A gap from dropping squares of the density: the out-of-plane π and unpaired electrons of C₅⁻ as a flat ring with equal angles and spacing 1.30 Å

C₅⁻, as a flat ring with equal angles and spacing 1.30 Å. It lies in the xz plane. We keep 7 electrons in 6 delocalized ROHF/6-31G orbitals of the doublet, named by their main parts, and freeze the other 24. Filled in the mean field: 1 = πy(C1–C2) + πy(C1–C5) + πy(C3–C4), 2 = πy(C1–C2) − πy(C1–C5), 3 = πy(C1–C2) + πy(C1–C5) − πy(C3–C4). Half filled: 4 = p(C2) + p(C5). Empty: 5 = py(C2) − py(C3) + py(C4) − py(C5), 6 = πy*(C2–C1–C5).
H = Σ h_pq E_pq + ½ Σ (pq|rs) (E_pq E_rs − δ_qr E_ps), where E_pq = a†_p↑ a_q↑ + a†_p↓ a_q↓. It is defined by these rounded integrals, in millihartree, with h_pq = h_qp and (pq|rs) = (qp|rs) = (rs|pq). Any others are small, and are set to zero.
h11 = −2211, h22 = −1981, h33 = −1923, h44 = −1978, h55 = −1638, h66 = −1667, h13 = −22, h16 = −36, h25 = −39, h36 = −8
(11|11) = 356, (11|22) = 345, (11|33) = 343, (11|44) = 320, (11|55) = 359, (11|66) = 356, (22|22) = 359, (22|33) = 312, (22|44) = 339, (22|55) = 350, (22|66) = 350, (33|33) = 357, (33|44) = 288, (33|55) = 350, (33|66) = 351, (44|44) = 389, (44|55) = 311, (44|66) = 350, (55|55) = 431, (55|66) = 318, (66|66) = 433
(12|12) = 92, (13|13) = 89, (14|14) = 7, (15|15) = 50, (16|16) = 49, (23|23) = 24, (24|24) = 13, (25|25) = 71, (26|26) = 70, (34|34) = 3, (35|35) = 72, (36|36) = 72, (45|45) = 7, (46|46) = 11, (56|56) = 53
(11|13) = −2, (11|16) = 1, (11|25) = −1, (11|36) = 2, (22|13) = 1, (22|16) = 34, (22|25) = 21, (22|36) = 21, (33|13) = −1, (33|16) = −32, (33|25) = −20, (33|36) = −20, (44|13) = 25, (44|16) = 37, (44|25) = 43, (44|36) = 7, (55|13) = −67, (55|25) = −51, (55|36) = 51, (66|13) = 68, (66|16) = −2, (66|25) = 51, (66|36) = −53
(12|23) = 2, (12|26) = 65, (12|35) = 66, (12|56) = 66, (13|16) = 1, (13|25) = 65, (13|36) = −63, (14|34) = 2, (14|46) = 7, (15|23) = 34, (15|26) = 32, (15|35) = −33, (16|25) = 32, (16|36) = 33, (23|26) = 22, (23|35) = −19, (23|56) = 1, (24|45) = 6, (25|36) = −24, (26|35) = 25, (26|56) = 50, (34|46) = 3, (35|56) = 51

The aim is a proved window on the lowest doublet level of one symmetry, with a gap that comes from an operator below H whose levels can be written down. The exact low levels and their states were computed first, by diagonalization. No proof relies on them, but they were used to pose the problem, and help to choose the symmetry, where to start, which bounds to try or keep and when to stop. A ket such as |22ud0u⟩ is the normalized, spin-adapted configuration with those occupations n1, n2, …, where u and d are single electrons that raise and lower the running spin by ½ (Condon–Shortley phases, creators in orbital order). Numbers are shown rounded, so 0.00 need not be exactly zero, and bounds are rounded outwards. Any number whose inputs aren't all shown comes from unrounded values, and a list of the lowest or largest may stop within a tie.

Setting up
Every term of H conserves the parity of n4 and of n2 + n5. E₁ ≤ E₂ ≤ … are the levels of H on the 49 doublet configurations of 7 electrons with n4 odd and n2 + n5 even.
Measure energies from ⟨222u00|H|222u00⟩ = −7675. The mean field of |222u00⟩, F_pq = h_pq + Σ_r n_r [(pq|rr) − ½(pr|rq)], has F11 = −343.5, F22 = −91.5, F33 = −82.5, F44 = 87.5, F55 = 594.5 and F66 = 600.5, with the rest at most 1 in size.
The lowest diagonal energies:
  |222u00⟩ at 0
  ⟨22ud0u|H|22ud0u⟩ = F66 − F33 − (33|66) + 1.5(34|34) + ½(36|36) = 600.5 + 82.5 − 351 + 1.5·3 + ½·72 = 372.5
  ⟨2u2du0|H|2u2du0⟩ = F55 − F22 − (22|55) + 1.5(24|24) + ½(25|25) = 594.5 + 91.5 − 350 + 1.5·13 + ½·71 = 391
  |2u2ud0⟩ at 443, |22uu0d⟩ at 449.5

A trial state for E₁
Let ψ be the normalized lowest state in a trial space of selected configurations, with the mean μ (an upper bound), the residual r = (H − μ)ψ and the variance σ² = |r|². Select |222u00⟩. Then μ = 0.0 and σ² = 41000. Adding a configuration f, with residual r and Δ = H_ff − μ, should lower μ by the second-order gain √(Δ²/4 + r²) − Δ/2 ≈ r²/Δ. Each addition cancels its share of σ², but brings new residuals.
Candidates to add:
  |220u20⟩: r = 72, Δ = 886, gain 5.8, share 13%
  |220u02⟩: r = 72, Δ = 896, gain 5.7, share 13%
  |2uuudd⟩: r = 69.3, Δ = 908, gain 5.3, share 12%
  |2uuddu⟩: r = 42, Δ = 845.5, gain 2.1, share 4%
  |202u20⟩: r = 71, Δ = 904, gain 5.5, share 12%
  |202u02⟩: r = 70, Δ = 916, gain 5.3, share 12%
  |ud2uud⟩: r = −55, Δ = 1124, gain 2.7, share 7%
Add all but |2uuudd⟩ and |2uuddu⟩, the best five of these for μ. Then μ = −24.3 and σ² = 17700. Choosing by gain gives μ = −24.1, σ² = 18100. If the first level is E and the second is at least β > μ, then ⟨(H − E)(H − β)⟩ ≥ 0 gives Temple's bound E ≥ μ − σ²/(β − μ), whose last term is the loss.

Dropping every square
For any occupations ν, put ρ_pp = n_p − ν_p and, for p < q, ρ_pq = E_pq + E_qp. With a and b running over these pairs, H = c + Σ u_a ρ_a + W, where W = ½ Σ (a|b) ρ_a ρ_b and u_pq = h_pq + Σ_r [ν_r (pq|rr) − ½(pr|rq)]. Any part of W with a positive definite matrix is a sum of squares and can be dropped, as in Onsager's argument.
Take ν from |222u00⟩, so that u_pq = F_pq + ½ Σ_r (ν_r − 1)(pr|rq):
  u11 = −343.5 + ½(356 + 92 + 89 − 50 − 49) = −124.5
  u22 = −91.5 + ½(92 + 359 + 24 − 71 − 70) = 75.5
  u33 = −82.5 + ½(89 + 24 + 357 − 72 − 72) = 80.5
  u44 = 87.5 + ½(7 + 13 + 3 − 7 − 11) = 90
  u55 = 594.5 + ½(50 + 71 + 72 − 431 − 53) = 449
  u66 = 600.5 + ½(49 + 70 + 72 − 53 − 433) = 453
  u13 = −1.5, u16 = 3, u25 = 0.5, u36 = 3
There W has the mean ½ Σ (pq|pq)⟨ρ_pq²⟩ = ½·7 + 50 + 49 + ½·13 + 71 + 70 + ½·3 + 72 + 72 + ½·7 + ½·11 = 404.5, so c = −404.5. The rounded matrix (a|b) is positive definite, by an exact check, once 1.5 is added to each (pq|pq) with p < q. As ρ_pq² ≤ 4, this shows that W ≥ −½·1.5·4·15 = −45. That leaves the one-electron operator −602.5 + Σ u_pq E_pq. Rotating the orbitals within each symmetry to diagonalize u turns its diagonal into −124.5, 75.5, 80.5, 90.0, 449.0 and 453.0. The lowest fillings in this sector:
  222100, one doublet: −602.5 − 2·124.53 + 2·75.5 + 2·80.5 + 90.0 = −449.6
  221101, two doublets: −449.58 − 80.49 + 453.04 = −77.03
  212110, two doublets: −449.6 − 75.5 + 449.0 = −76.1
So E₁ ≥ −450 and E₂ ≥ −78. With β = −78, which isn't above μ, there's no bound yet.

Keeping the Coulomb terms
For a diagonal bound, keep back C = ½κ Σ (pp|qq) ρ_pp ρ_qq − ½η Σ ρ_pp² from W, and borrow ½ε ρ_pq² for each p < q, with ε large enough that the rest is positive definite given Σ ρ_pp = 0. Since ρ_pq is at most m = 2 − |n_p + n_q − 2| in size, H is at least the diagonal B = c + Σ u_pp ρ_pp + C − Σ |u_pq| m − ½ε Σ m². Scan 21 pairs of κ and η. With β for level 2 of B, these rows have the best pair and some others:
  κ = 0 and η = 0: ε = 1.5, β = −66
  κ = 0.5 and η = 0: ε = 164, β = −3350.5
  κ = 0.8 and η = 0: ε = 683, β = −15022
  κ = 1 and η = 5: ε = 4003.5, β = −89740
  κ = 1 and η = 10: ε = 1911, β = −42668.5
  κ = 1 and η = 20: ε = 864.5, β = −19142
  κ = 1 and η = 40: ε = 341.5, β = −7415
With κ = 0 and η = 0, an exact check allows ε = 1.5, and B is lowest in this sector for these occupations:
  222100, one doublet: −404.5 + 0 + 0 − 13 − 21.75 = −439.25
  212110, two doublets: −404.5 + 373.5 + 0 − 13 − 21.75 = −65.75
  221101, two doublets: −404.5 + 372.5 + 0 − 11.5 − 21.75 = −65.25
So E₁ ≥ −440 and E₂ ≥ −66. With β = −66, which isn't above μ, there's no bound yet.

Giving the squares back to the lowest configurations
On |222u00⟩, |2u2ud0⟩, |2u2du0⟩, |22uu0d⟩, |22ud0u⟩, |u22u0d⟩ and |u22d0u⟩, B is −439, −66, −66, −65, −65, 140 and 140, whereas H_ff is 0, 443, 391, 449.5, 372.5, 669 and 623. On the rest, B ≥ 296. Of two such sets of lowest configurations that were tried, this one best combines a wide gap with a small matrix.
Let i and j run over a model space, and on the span of the other configurations let H be at least a diagonal matrix with entries b_f > e. Completing the square in their amplitudes folds them into the effective Hamiltonian M_ij = H_ij − Σ_f H_if H_fj/(b_f − e) (Löwdin's partitioning). As H − e has no more negative eigenvalues than M − e, and M falls as e rises, level k is at least the lesser of e and M's k-th eigenvalue.
Fold into |222u00⟩, |2u2ud0⟩, |2u2du0⟩, |22uu0d⟩, |22ud0u⟩, |u22u0d⟩ and |u22d0u⟩, with b_f = B_f and e = 150. This e is a round value near the best one, which was found numerically. The largest terms:
  |220u20⟩: couplings 72, −23, −13, −62, −36, 0, 0; H_ff = 886, b_f − e = 152
  |220u02⟩: couplings 72, 0, 0, 42, 20, −77, −45; H_ff = 896, b_f − e = 159
  |2uudud⟩: couplings 24.5, −30, 54, 25, −53, 0.41, 0; H_ff = 803.5, b_f − e = 146
  |2uduud⟩: couplings −0.87, 39, 8.0, 78, 31, −93, 0; H_ff = 798.5, b_f − e = 146
  |2ududu⟩: couplings 0.50, −4.3, −31, −31, −52, 0, 93; H_ff = 748.5, b_f − e = 146
  |202u20⟩: couplings 71, 93, 45, 0, 0, 0, 0; H_ff = 904, b_f − e = 158
  |202u02⟩: couplings 70, −61, −35, 27, 16, 80, 46; H_ff = 916, b_f − e = 179
Then:
  M11 = 0 − 72²/152 − 69²/146 − 72²/159 − … = −208
  M22 = 443 − 93²/158 − 87²/357 − 61²/179 − … = 279
  M33 = 391 − 54²/146 − 45²/158 − 72²/532 − … = 292
  M44 = 449.5 − 78²/146 − 62²/152 − 78²/364 − … = 293
  M46 = −18.5 + 78·93/146 + 42·77/159 − 27·80/179 + … = 61
M's lower triangle:
  |222u00⟩: −208
  |2u2ud0⟩: −10, 279.5
  |2u2du0⟩: 8, 11.3, 292
  |22uu0d⟩: −4, −43.6, −43, 293
  |22ud0u⟩: 6, −45, 6, 3, 263
  |u22u0d⟩: −4, 54, 58, 61, 61, 487
  |u22d0u⟩: 10, 59, −13, 61, −3, −10, 489
Its lowest eigenvalues are −209, 164, 243, 287 and 361. So E₂ ≥ 150. With β = 150, E₁ ≥ −24.3 − 17670/174 = −126.
Keeping squares within bonds was also tried, and gives β = −429.5 (computed), so it isn't used.

Improving the trial state for E₁
Candidates to add:
  |2uuudd⟩: r = 0.988·69 − 0.073·35 − 0.075·34 − 0.072·35 + … = 60.7, Δ = 932, gain 3.9, share 21%
  |2uudud⟩: r = 0.988·24.5 + 0.059·27 − 0.073·12.5 − 0.075·12 + … = 22.21, Δ = 828, gain 0.60, share 3%
  |2uuddu⟩: r = 0.988·42 − 0.073·22 − 0.075·21 − 0.072·22 + … = 36.7, Δ = 870, gain 1.55, share 8%
  |200u22⟩: r = −0.075·72 − 0.073·72 − 0.071·71 − 0.072·70 = −21, Δ = 1674, gain 0.26, share 2%
  |u2du20⟩: r = 0.988·46.67 + 0.072·143 + 0.059·14 + 0.075·2.8 = 57.4, Δ = 1206, gain 2.7, share 19%
  |u2du02⟩: r = −0.988·46.7 − 0.071·146 − 0.059·16 + 0.073·2.8 = −57.2, Δ = 1223, gain 2.7, share 18.5%
  |ud2udu⟩: r = 0.988·32 + 0.075·50 + 0.073·50 − 0.059·36 = 37, Δ = 1098, gain 1.2, share 8%
  |022u20⟩: r = 0.9876·50 − 0.075·92 − 0.072·89 + 0.05882·86.6 = 41.17, Δ = 1351, gain 1.25, share 10%
  |022u02⟩: r = 0.988·49 − 0.073·92 − 0.071·89 + 0.059·86.6 = 40, Δ = 1375, gain 1.2, share 9%
Add all but |2uudud⟩ and |200u22⟩, the best seven of these for the window. Then μ = −40.7 and σ² = 1870. So E₁ ≥ −40.74 − 1870/191 = −50.6.

Result
So E₁ lies in [−50.6, −40.7], a window of 9.9. Diagonalization gives E₁ = −42.32 and E₂ = 296 (computed).
Temple's loss with each β, for the states with σ² = 17700 and 1867:
  no squares kept, β = −78: no bound
  Coulomb terms, β = −66: no bound
  folding, β = 150: 100 and 9.8
  the exact E₂, β = 296: 55 and 5.5

A second case: 5 electrons in 4 orbitals of C₅⁻ as a flat ring with equal angles and spacing 1.30 Å

C₅⁻, as a flat ring with equal angles and spacing 1.30 Å. It lies in the xz plane. We keep 5 electrons in 4 localized ROHF/6-31G orbitals of the doublet, and freeze the other 26. Filled in the mean field: 1 = σ(C2–C1–C5), 2 = πy(C1–C2). Half filled: 3 = p(C2) + p(C5). Empty: 4 = σ*(C2–C1–C5).
Now H has these integrals:
h11 = −1762, h22 = −1668, h33 = −1399, h44 = −1229, h13 = 121, h14 = 73, h34 = 127
(11|11) = 453, (11|22) = 365, (11|33) = 355, (11|44) = 416, (22|22) = 438, (22|33) = 336, (22|44) = 348, (33|33) = 389, (33|44) = 356, (44|44) = 423
(12|12) = 11, (13|13) = 81, (14|14) = 101, (23|23) = 10, (24|24) = 8, (34|34) = 100
(11|14) = −61, (22|13) = −64, (22|14) = −7, (22|34) = −67, (33|14) = 45, (44|14) = −50
(12|23) = −7, (13|34) = 85, (23|24) = −6

The aim is a proved window on the lowest doublet level of one symmetry, with a gap that comes from an operator below H whose levels can be written down. Again the exact levels and states were used to pose the problem, and help to choose the symmetry, where to start, which bounds to try or keep and when to stop.

Setting up
Every term of H conserves the parity of n2. E₁ ≤ E₂ ≤ … are the levels of H on the 11 doublet configurations of 5 electrons with n2 even.
Measure energies from ⟨22u0|H|22u0⟩ = 2h11 + 2h22 + h33 + (11|11) + (22|22) + 4(11|22) + 2(11|33) + 2(22|33) − 2(12|12) − (13|13) − (23|23) = −2·1762 − 2·1668 − 1399 + 453 + 438 + 4·365 + 2·355 + 2·336 − 2·11 − 81 − 10 = −4639. The mean field of |22u0⟩ has F11 = −275.5, F22 = −180, F33 = 86.5 and F44 = 496, with the rest at most 1 in size.
The lowest diagonal energies:
  |22u0⟩ at 0
  ⟨u220|H|u220⟩ = F33 − F11 + ½(33|33) − (11|33) + ½(13|13) = 86.5 + 275.5 + ½·389 − 355 + ½·81 = 242
  ⟨220u|H|220u⟩ = F44 − F33 + ½(33|33) − (33|44) + ½(34|34) = 496 − 86.5 + ½·389 − 356 + ½·100 = 298
  ⟨u2du|H|u2du⟩ = F44 − F11 − (11|44) + 1.5(13|13) + ½(14|14) = 496 + 275.5 − 416 + 1.5·81 + ½·101 = 527.5 (σ → σ*)
  |202u⟩ at 531, |u2ud⟩ at 566.5

A trial state for E₁
Select |22u0⟩. Then μ = 0.0 and σ² = 21100.
Candidates to add:
  |u2ud⟩: r = −53, Δ = 566.5, gain 4.9, share 13%
  |u2du⟩: r = 90, Δ = 527.5, gain 15, share 38%
  |02u2⟩ (σ² → σ*²): r = 101, Δ = 957, gain 11, share 48%
Add |u2du⟩ and |02u2⟩, the best two of these for μ. Then μ = −28.6 and σ² = 3200.

Dropping every square
Take ν from |22u0⟩, so that u_pq = F_pq + ½ Σ_r (ν_r − 1)(pr|rq):
  u11 = −275.5 + ½(453 + 11 − 101) = −94
  u22 = −180 + ½(11 + 438 − 8) = 40.5
  u33 = 86.5 + ½(81 + 10 − 100) = 82
  u44 = 496 + ½(101 + 8 − 423) = 339
  u13 = −3.5, u14 = −5, u34 = −4
There W has the mean ½ Σ (pq|pq)⟨ρ_pq²⟩ = ½·81 + 101 + ½·10 + 8 + ½·100 = 204.5, so c = −204.5. The matrix (a|b) is positive definite, by an exact check, so W ≥ 0. That leaves the one-electron operator −179.5 + Σ u_pq E_pq. Rotating the orbitals within each symmetry to diagonalize u turns its diagonal into −94.1, 40.5, 82.0 and 339.1. The lowest fillings in this sector:
  2210, one doublet: −179.5 − 2·94.1 + 2·40.5 + 82.0 = −204.7
  1220, one doublet: −204.7 + 94.1 + 82.0 = −28.6
  2201, one doublet: −204.7 − 82.0 + 339.1 = 52.4
So E₁ ≥ −205 and E₂ ≥ −29. With β = −29, which isn't above μ, there's no bound yet.

Keeping the Coulomb terms
Scan 21 pairs of κ and η. With β for level 2 of B, these rows have the best pair and some others:
  κ = 0 and η = 0: ε = 0, β = −45
  κ = 0.5 and η = 0: ε = 92.5, β = −521
  κ = 0.8 and η = 0: ε = 382.5, β = −2648
  κ = 1 and η = 5: ε = 1429, β = −10497
  κ = 1 and η = 10: ε = 654, β = −4689.5
  κ = 1 and η = 20: ε = 269.5, β = −1816
  κ = 1 and η = 40: ε = 80.5, β = −462
With κ = 0 and η = 0, an exact check allows ε = 0, and B is lowest in this sector for these occupations:
  2210, one doublet: −204.5 + 0 + 0 − 17.5 + 0 = −222
  1220, one doublet: −204.5 + 176 + 0 − 16.5 + 0 = −45
  2201, one doublet: −204.5 + 257 + 0 − 16 + 0 = 36.5
So E₁ ≥ −222 and E₂ ≥ −45. With β = −45, which isn't above μ, there's no bound yet.

Giving the squares back to the lowest configurations
On |22u0⟩, |u220⟩ and |220u⟩, B is −222, −45 and 36.5, whereas H_ff is 0, 242 and 298. On the rest, B ≥ 126. Of five such sets of lowest configurations that were tried, this one best combines a wide gap with a small matrix.
Fold into |22u0⟩, |u220⟩ and |220u⟩, with b_f = B_f and e = 105. This e is a round value near the best one, which was found numerically. The largest terms:
  |u2ud⟩: couplings −53, −1.2, 0; H_ff = 566.5, b_f − e = 98.5
  |u2du⟩: couplings 90, 0.71, 0; H_ff = 527.5, b_f − e = 98.5
  |u202⟩: couplings 0, 100, 52; H_ff = 770, b_f − e = 364
  |022u⟩: couplings 0, 64, 81; H_ff = 727, b_f − e = 283.5
  |02u2⟩: couplings 101, 0, 0; H_ff = 957, b_f − e = 539
Then:
  M11 = 0 − 90²/98.5 − 53²/98.5 − 101²/539 − … = −131
  M22 = 242 − 100²/364 − 64²/283.5 − 8²/455 − … = 200
  M33 = 298 − 81²/283.5 − 52²/364 − 10²/21.5 − … = 263
  M23 = −85 − 64·81/283.5 − 100·52/364 = −118
  M13 = −1 − 6·10/21.5 − 8·6/280 = −4
M's lower triangle:
  |22u0⟩: −131
  |u220⟩: −1, 200
  |220u⟩: −4, −117.6, 263
Its eigenvalues are −131, 110 and 353. So E₂ ≥ 105. With β = 105, E₁ ≥ −28.6 − 3200/133.6 = −52.6.
Keeping squares within bonds was also tried, and gives β = −146 (computed), so it isn't used.

Improving the trial state for E₁
Candidates to add:
  |u2ud⟩: r = −0.977·53 − 0.12·38 − 0.18·0.87 = −56, Δ = 595, gain 5.2, share 98%
Add it. Then μ = −33.86 and σ² = 59.8. So E₁ ≥ −33.856 − 59.8/139 = −34.29.

Result
So E₁ lies in [−34.29, −33.85], a window of 0.44. Diagonalization gives E₁ = −33.957 and E₂ = 138 (computed).
Temple's loss with each β, for the states with σ² = 3200 and 59.8:
  no squares kept, β = −29: no bound and 12
  Coulomb terms, β = −45: no bound
  folding, β = 105: 24 and 0.43
  the exact E₂, β = 138: 19 and 0.35